Deep tunnelling of CD₃ in dichloro(ethyl)borane

The CD₃ group of dichloro(ethyl)borane (SMILES CCB(Cl)Cl), with the dihedral Cl–B–C–C near 0°, turns about its C–C bond. In cm⁻¹, on 2π-periodic functions,

H = −2.77 d²/dφ² + V, V = 954(1 − cos 3φ)/2 + 17(1 − cos 6φ)/2.

V was fitted to MP2/def2-TZVP energies along a relaxed scan, and F = 2.77 comes from the reduced moment of inertia; the rounded numbers define H.

The ground state, of energy E₀, has period 2π/3. The lowest level whose state gains a phase exp(2πi/3) over that angle lies higher by δ. Bound δ without subtracting two energies. All claims are about this model, not about experiment.

Bounds on E₀, δ and the integrals M and R are rounded outwards (lower ones down, upper ones up), but the tabulated q± and ψ± to the nearest. Ratios, percentages and bounds on δ come from the printed numbers.

Put θ = 3φ, let ψ be the ground state, and write M = ∫ψ² dθ and R = ∫ψ⁻² dθ over one period. Write the other state as fψ, with f(θ + 2π) = exp(2πi/3)f(θ). Then δ = min 24.93∫ψ²|f′|²/∫ψ²|f|². Over any period f changes by √3|f|, so by Cauchy–Schwarz 3|f|² ≤ R∫ψ²|f′|², and δ ≥ 74.79/(MR). Since 4·17 < 954, V rises all the way from θ = 0 to π, and ψ falls. Now try f = 1 + (exp(2πi/3) − 1)t, with t(θ) = R⁻¹∫₀^θ ψ⁻². It has |f|² = 1 − 3t(1 − t), and ψ²t ≤ θ/R up to π, so ∫ψ²|f|² ≥ M − 3π²/R and δ ≤ 74.79/(MR − 3π²).

A rough E₀ is enough. With c = cos θ, exp(3.07c) has local energy 259.0372 − 400.4649c + 217.9628c² ≥ 75, which is Barta's lower bound. The state cos^12(θ/2) has ⟨c⟩ = 12/13 and energy 24.93·12²/92 + 954/26 + 17·25/(13·14) ≈ 39.02 + 36.69 + 2.34. So 75 ≤ E₀ ≤ 78.1.

Start at the barrier top with ψ = 1, ψ′ = 0, and follow ψ″ = qψ, q = (V − E₀)/24.93, into the well. By Sturm's comparison a larger q makes ψ larger. On 4 steps of 45°, use q₊ = (max V − 75)/24.93 or q₋ = (min V − 78.1)/24.93, with values of ψ± at each step's end:

θ | V | q₋ | q₊ | ψ₋ | ψ₊
180° to 135° | 954.0 to 822.8 | 29.87 | 35.26 | 36.6 | 53.0
135° to 90° | 822.8 to 494.0 | 16.68 | 30.00 | 1060 | 4080
90° to 45° | 494.0 to 148.2 | 2.812 | 16.81 | 6580 | 119000
45° to 0° | 148.2 to 0.0 | −3.133 | 2.937 | held | 755000

The first entries are cosh(5.465π/4) and cosh(5.938π/4). ψ₋ is held constant from the step on which it would turn down, since the true ψ keeps rising. Integrating exactly, M ≤ 2∫ψ₊² ≤ 2.83×10¹¹ and R ≤ 2∫ψ₋⁻² ≤ 0.366, which already proves δ ≥ 7.22×10⁻¹⁰ cm⁻¹. The table refines the steps, and its starred rows use 77.917 ≤ E₀ ≤ 77.919, from 13 plane waves and a Schur complement.

steps | M | R | δ | upper/lower | time
4 | [8.96×10⁷, 2.83×10¹¹] | [0.336, 0.366] | [7.22×10⁻¹⁰, 2.49×10⁻⁶] | 3400 | 2 ms
20 | [3.88×10⁹, 2.02×10¹⁰] | [0.3370, 0.3392] | [1.09×10⁻⁸, 5.72×10⁻⁸] | 5.2 | 3 ms
100 | [7.33×10⁹, 1.10×10¹⁰] | [0.33732, 0.33817] | [2.01×10⁻⁸, 3.03×10⁻⁸] | 1.51 | 8 ms
500 | [8.31×10⁹, 9.70×10⁹] | [0.33740, 0.33806] | [2.28×10⁻⁸, 2.67×10⁻⁸] | 1.17 | 40 ms
2500 | [8.52×10⁹, 9.46×10⁹] | [0.33742, 0.33804] | [2.33×10⁻⁸, 2.61×10⁻⁸] | 1.12 | 200 ms
2500* | [8.57×10⁹, 8.68×10⁹] | [0.3379901, 0.3379997] | [2.549×10⁻⁸, 2.583×10⁻⁸] | 1.013 | 200 ms
20000* | [8.617×10⁹, 8.632×10⁹] | [0.3379940, 0.3379957] | [2.5634×10⁻⁸, 2.5680×10⁻⁸] | 1.0018 | 1.4 s

At 2500 steps the rough E₀ accounts for 89% of ln(upper/lower). In the end E₀ is known to 0.002 cm⁻¹ and δ to 4.6×10⁻¹¹, or 0.18% of itself; subtraction would need both levels to 13 digits (uncertified, it gives 2.5657×10⁻⁸). Half a tunnelling period of the CD₃ group in dichloro(ethyl)borane is about 0.00065 s. Mathieu's deep-well formula 149.58·√(2/π)·s^(3/4)·exp(−4√s), with s = 954/24.93 ≈ 38.2671 and the term 17(1 − cos 6φ)/2 ignored, gives 3.29×10⁻⁸, or 1.28 times the lower bound.

Gaps and ratios use the printed bounds unless stated. Intermediate decimals and uncertified values are each rounded from full precision. The final bounds are the row with 20000 steps, and the worked staircase is the first row.